7 to 17 fermions held together by springs and a Gaussian core in two dimensions

N identical fermions move in the two-dimensional continuum at zero total momentum, with H = Σpᵢ²/2m + Σv(rᵢⱼ) over all pairs and v(r) = r² + 2 exp(−(r/0.5)²). Units are ħ = m = 1. They have two spin states. Bound the bottom E of the spectrum when these hold 4 + 3, 7 + 4 or 15 + 2 particles.

Bounds are rounded outwards (lower ones down, upper ones up), with each boson energy in the summary rounded up. Gaps come from the printed numbers.

Pairs. At zero total momentum H is the sum over pairs of ap² + v with a = 2/N (Hall–Post), so an even pair is above that operator's lowest even level, and an odd pair above its lowest odd one. Even pairs outnumber odd ones by at most Σ(column − row) over the Young diagram whose columns are the spin populations.
Stars. H is also half the sum, over each choice of a central particle, of the others moving independently around it in ap² + v with a = 1/(N − 1) (Lévy-Leblond). They must fill its levels by Pauli's rule. Let Fₙ be the sum of the lowest n states; labels such as 1p count the levels within a partial wave. A spin state with n particles then contributes [(N − n)Fₙ + nFₙ₋₁]/2.
Upper bounds come from determinants of oscillator orbitals, the lowest being exp(−r²/2s), filled in the order x, y, xx, xy, …. With Q quanta, their internal kinetic energy is (Q + (N − 1))/2s, and their potential energy is a sum of Talmi integrals Iₖ, the means of v in the densities r²ᵏ exp(−r²/2s). As v is convex in r², any tangent α + λr² lies below it, and that solvable problem bounds E from the same side (envelope theory).

N = 4 + 3. At a = 2/7 the even and odd levels are at least 1.592 and 2.315. The diagram gives −6, so on average at least 13.5 of the 21 pairs are odd, and E ≥ 7.5 × 1.592 + 13.5 × 2.315 ≥ 43.19. At a = 1/6 the lowest states are at or above 1.407 (1s), 1.872 (1p ×2) and 2.546 (1d ×2), so E ≥ 1.5 F₄ + 4 F₃ + 1.5 F₂ = 1.5 × 7.697 + 4 × 5.151 + 1.5 × 3.279 ≥ 37.06. The determinant has Q = 6 and ⟨H⟩ = 6/s + 6I₀ + (99/8)I₁ − (3/4)I₂ + (27/8)I₃. At s = 0.302, I₀, I₁, … ≈ 1.1895, 1.3794, 1.8622, 2.4307, so ⟨H⟩ ≈ 19.868 + 31.014 and E ≤ 50.89. The tangent at r = 1.06 has α ≈ 0.1228 and λ ≈ 0.9106, so E ≥ 21α + 12√(14λ) ≥ 45.42.

N = 7 + 4. At a = 2/11 the even and odd levels are at least 1.433 and 1.934. The diagram gives −23, so at least 39 of the 55 pairs are odd, and E ≥ 16 × 1.433 + 39 × 1.934 ≥ 98.3. At a = 1/10 the lowest states are at or above 1.280 (1s), 1.570 (1p ×2), 2.042 (1d ×2), 2.391 (2s) and 2.597 (1f ×2), so E ≥ 2 F₇ + 3.5 F₆ + 3.5 F₄ + 2 F₃ = 2 × 13.492 + 3.5 × 10.895 + 3.5 × 6.462 + 2 × 4.420 ≥ 96.5. The determinant has Q = 15 and ⟨H⟩ = 12.5/s + (1435/128)I₀ + (4503/128)I₁ − (1217/64)I₂ + (2167/64)I₃ − (1913/128)I₄ + (1115/128)I₅. At s = 0.242, I₀, I₁, … ≈ 1.16520, 1.20002, 1.53102, 1.96292, 2.42917, 2.90712, so ⟨H⟩ ≈ 51.653 + 81.648 and E ≤ 133.4. The tangent at r = 1.06 has α ≈ 0.1228 and λ ≈ 0.9106, so E ≥ 55α + 25√(22λ) ≥ 118.6.

N = 15 + 2. At a = 2/17 the even and odd levels are at least 1.317 and 1.655. The diagram gives −104, so at least 120 of the 136 pairs are odd, and E ≥ 16 × 1.317 + 120 × 1.655 ≥ 219.6. At a = 1/16 the lowest states are at or above 1.190 (1s), 1.368 (1p ×2), 1.698 (1d ×2), 2.054 (2s), 2.105 (1f ×2), 2.352 (2p ×2), 2.555 (1g ×2), 2.723 (2d ×2) and 2.922 (3s), so E ≥ F₁₅ + 7.5 F₁₄ + 7.5 F₂ + F₁ = 1 × 31.768 + 7.5 × 28.846 + 7.5 × 2.558 + 1 × 1.190 ≥ 268.4. The determinant has Q = 41 and ⟨H⟩ = 28.5/s + ⟨V⟩. At s = 0.19, ⟨H⟩ ≈ 150.00 + 217.03 and E ≤ 367.1. The tangent at r = 1.12 has α ≈ 0.07968 and λ ≈ 0.9470, so E ≥ 136α + 57√(34λ) ≥ 334.2.

Summary. The first bound puts every pair in the even level. The gap is between the best lower bound and the upper one, relative to the trial state's kinetic energy.
N | no Pauli rule | parity | stars | envelope | upper bound | gap
4 + 3 | 33.43 | 43.19 | 37.06 | 45.42 | 50.89 | 28% (envelope)
7 + 4 | 78.8 | 98.3 | 96.5 | 118.6 | 133.4 | 29% (envelope)
15 + 2 | 179.1 | 219.6 | 268.4 | 334.2 | 367.1 | 22% (envelope)
Subtracting the energy of a Gaussian state of as many bosons proves that antisymmetry costs at least 45.42 − 34.25 = 11.17 for N = 7, 118.6 − 81.7 = 36.9 for N = 11 and 334.2 − 188.3 = 145.9 for N = 17.